Frustrating spins 1/2 on a 6-site fragment of the square lattice

All 6 sites have spin s = 1/2. H = Σ J Sᵢ·Sⱼ over 6 bonds:
J = 1 on 3–6, 5–6
J = −1 on 1–2, 2–3, 3–4
J = x on 2–5
As x rises from 0, bound the first point x* at which the ground state's total spin changes.

Bounds are rounded outwards (lower ones down, upper ones up), and the intercepts and slopes of the states' lines are rounded up. Percentages come from the printed bounds.

Write H = A + xB. For x ≤ 0, Lieb–Mattis applies to the sublattices {1…5} and {6}, of spins 5×1/2 = 5/2 and 1/2, so S = 2. Let E be the lowest energy with S = 2, and F that of the other 3 sectors. Certified diagonalization (<0.1 s) gives, at x = 0:
S | multiplets | energy ≥ | slope ⟨B⟩ ≤
0 | 5 | −1.178 | −0.383
1 | 9 | −1.416 | 0.021
2 | 5 | −1.671 | 0.168
3 | 1 | −0.251 | 0.251

Split B into solvable pieces:
  S₂·S₅ ≥ −(1/2)×(1/2 + 1) = −0.75
So B ≥ −0.75. By Weyl, F ≥ −1.416 − 0.75x while E's state at x = 0 gives E ≤ −1.67 + 0.168x, so x* ≥ 0.254/0.918 ≥ 0.276.

E and F are concave, so they lie above their chords and below their states' lines ⟨A⟩ + x⟨B⟩. The spin holds while one of E's lines is under F's chords, and has changed once one of F's lines is under E's chords. A coarse scan first finds the spin changed at x = 1, so start there.
x = 1: E ≥ −1.601 with line −1.504 − 0.096x, and F ≥ −1.782 (S = 1) with line −1.159 − 0.621x.
  −1.67 + 0.168x minus F's chord is −0.254 at 0 and 0.28 at 1, so x* ≥ 1×0.254/0.534 ≥ 0.47.
  −1.159 − 0.621x minus E's chord is 0.512 at 0 and −0.179 at 1, so x* ≤ 1×0.512/0.691 ≤ 0.75.
x = 0.6: E ≥ −1.597 with line −1.632 + 0.061x, and F ≥ −1.557 (S = 1) with line −1.268 − 0.48x.
  [0, 0.6] is safe: at worst, at 0.6, −1.595 < −1.557.
  −1.632 + 0.061x minus F's chord is −0.0384 at 0.6 and 0.211 at 1, so x* ≥ 0.6 + 0.4×0.0384/0.2494 ≥ 0.661.
  −1.268 − 0.48x minus E's chord is 0.041 at 0.6 and −0.147 at 1, so x* ≤ 0.6 + 0.4×0.041/0.188 ≤ 0.688.
x = 0.7: E ≥ −1.5919 with line −1.6121 + 0.0291x, and F ≥ −1.6069 (S = 1) with line −1.2354 − 0.5305x.
  −1.6121 + 0.0291x minus F's chord is −0.03764 at 0.6 and 0.01517 at 0.7, so x* ≥ 0.6 + 0.1×0.03764/0.05281 ≥ 0.6712.
  −1.2354 − 0.5305x minus E's chord is 0.0433 at 0.6 and −0.01485 at 0.7, so x* ≤ 0.6 + 0.1×0.0433/0.05815 ≤ 0.6745.
x = 0.673: E ≥ −1.5928 with line −1.6182 + 0.038x, and F ≥ −1.5928 (S = 1) with line −1.2439 − 0.5182x.
  −1.6182 + 0.038x minus F's chord is −0.0384 at 0.6 and 0.000174 at 0.673, so x* ≥ 0.6 + 0.073×0.0384/0.038574 ≥ 0.6726.
  −1.2439 − 0.5182x minus E's chord is 0.0001514 at 0.673 and −0.01474 at 0.7, so x* ≤ 0.673 + 0.027×0.0001514/0.0148914 ≤ 0.6733.

So 0.6726 ≤ x* ≤ 0.6733. The width is 0.10% of the lower end, and Weyl's bound reached 41% of that end. To first order in x, S = 0 would cross at (−1.178 + 1.671)/(0.168 + 0.383) ≈ 0.895. Classical spins start to cant near 0.333. Further diagonalization finds a ground state with S = 1 at x = 0.675, 1, 1.5, 2, 3, 5 and 10.